Stability against breakup of a negative biexciton with hole mass 1 and electron masses 10, 10 and 2 in a plane

Five point charges move in a continuous plane, with H = Σ pᵢ²/2mᵢ + Σᵢ<ⱼ qᵢqⱼ/rᵢⱼ and ħ = 1. Particles 1 to 5 have charges −1, −1, −1, +1, +1 and masses 10, 10, 2, 1, 1. E is the bottom of the spectrum, at zero total momentum, with identical particles symmetric in space. Labels such as 14 name groups of particles. Is there a bound state, and by how much?

All bounds are rounded outwards (lower ones down, upper ones up). Percentages come from the printed numbers and, except the first trial function's, are rounded down.

By the HVZ theorem the continuum starts at the lowest breakup into two fragments. A trial energy proves binding only against lower bounds on those. A fragment with no attraction counts as 0, and a pair with attraction −g/r and ν = 1/mᵢ + 1/mⱼ has −2g²/ν. Triples are bounded below by a verified local energy (Barta) or by their pairs, and quadruples by a splitting into triples. Upper bounds come from Gaussians or from their own breakups. Rounded outwards:
14, 15, 24, 25: g = 1, ν = 1.1, energy [−1.8182, −1.8181]
34, 35: g = 1, ν = 1.5, energy [−1.3334, −1.3333]
124, 125: [−2.2270, −2.2099], at least 21% below its pair 14
134, 135, 234, 235: [−1.9141, −1.8974], at least 4.3% below its pair 14
145, 245: [−2.0426, −2.0295], at least 11% below its pair 14
345: [−1.4961, −1.4861], at least 11% below its pair 34
1234, 1235: [−2.6938, −2.2099]
1245: [−5.2378, −4.2298]
1345, 2345: [−4.3947, −3.5324]

The breakups, up to symmetry, are:
fragments | their charges | energy
1245 + 3 | 0, −1 | [−5.2378, −4.2298]
134 + 25 | −1, 0 | [−3.7323, −3.7155]
124 + 35 | −1, 0 | [−3.5604, −3.5432]
1345 + 2 | 0, −1 | [−4.3947, −3.5324]
1234 + 5 | −2, +1 | [−2.6938, −2.2099]
145 + 23 | +1, −2 | [−2.0426, −2.0295]
345 + 12 | +1, −2 | [−1.4961, −1.4861]
123 + 45 | −3, +2 | 0
The threshold is in [−5.2378, −4.2298].

A first trial function is exp(−Σ aᵢⱼrᵢⱼ²), with a₁₄ = a₁₅ = a₂₄ = a₂₅ = 0.56, a₃₄ = a₃₅ = 0.0047 and the rest zero. Its kinetic energy is Σaν ≈ (4 × 0.56 × 1.1 + 2 × 0.0047 × 1.5) ≈ 2.48. Each ⟨1/r⟩ is √(2π/Ω), where Ω is the pair's resistance in a network of conductances aᵢⱼ: Ω₁₂ = 1.786, Ω₁₃ = Ω₂₃ = 107.3, Ω₁₄ = Ω₁₅ = Ω₂₄ = Ω₂₅ = 1.337, Ω₃₄ = Ω₃₅ = 106.8, Ω₄₅ = 1.778. The potential energy is 1.876 + 2 × 0.2420 − 4 × 2.168 − 2 × 0.2426 + 1.880 ≈ −4.92. The total, about −2.44, is 53% short of −5.2378.

Sums of such Gaussians, symmetrized and with every aᵢⱼ locally optimized as a random search adds terms, under a growing cap on their widths, give in ball arithmetic the upper bounds U. Margins are relative, and rounded down.
Gaussians | U | margin below −5.2378 | below −4.2298 (no proof) | seconds
1 | −3.36 | −35.9% | −20.6% | 0.1
4 | −4.07 | −22.3% | −3.78% | 0.6
12 | −4.29 | −18.1% | 1.42% | 1.3
35 | −4.4026 | −16.0% | 4.08% | 2.9
100 | −4.4242 | −15.6% | 4.59% | 7.3
300 | −4.4277 | −15.5% | 4.67% | 44

The best U is 0.20 below the fragments' own upper bound, but two upper bounds prove nothing. Binding stays unproved until 1245 + 3 can be shown to lie above −4.4277. A separate splitting of H into triples gives E ≥ −6.845, so the binding energy is at most 2.62.

In the last trial state (⟨1/r⟩ is rounded so as to raise the energy, and ⟨r⟩ is uncertified):
pairs | qᵢqⱼ | ⟨1/r⟩ | ⟨r⟩ | ⟨r⟩ of the pair alone
12 | +1 | 1.6993 | 0.758 | –
13, 23 | +1 | 1.0850 | 1.33 | –
14, 15, 24, 25 | −1 | 2.8186 | 0.701 | 0.550
34, 35 | −1 | 1.5697 | 1.24 | 0.750
45 | +1 | 1.6893 | 0.928 | –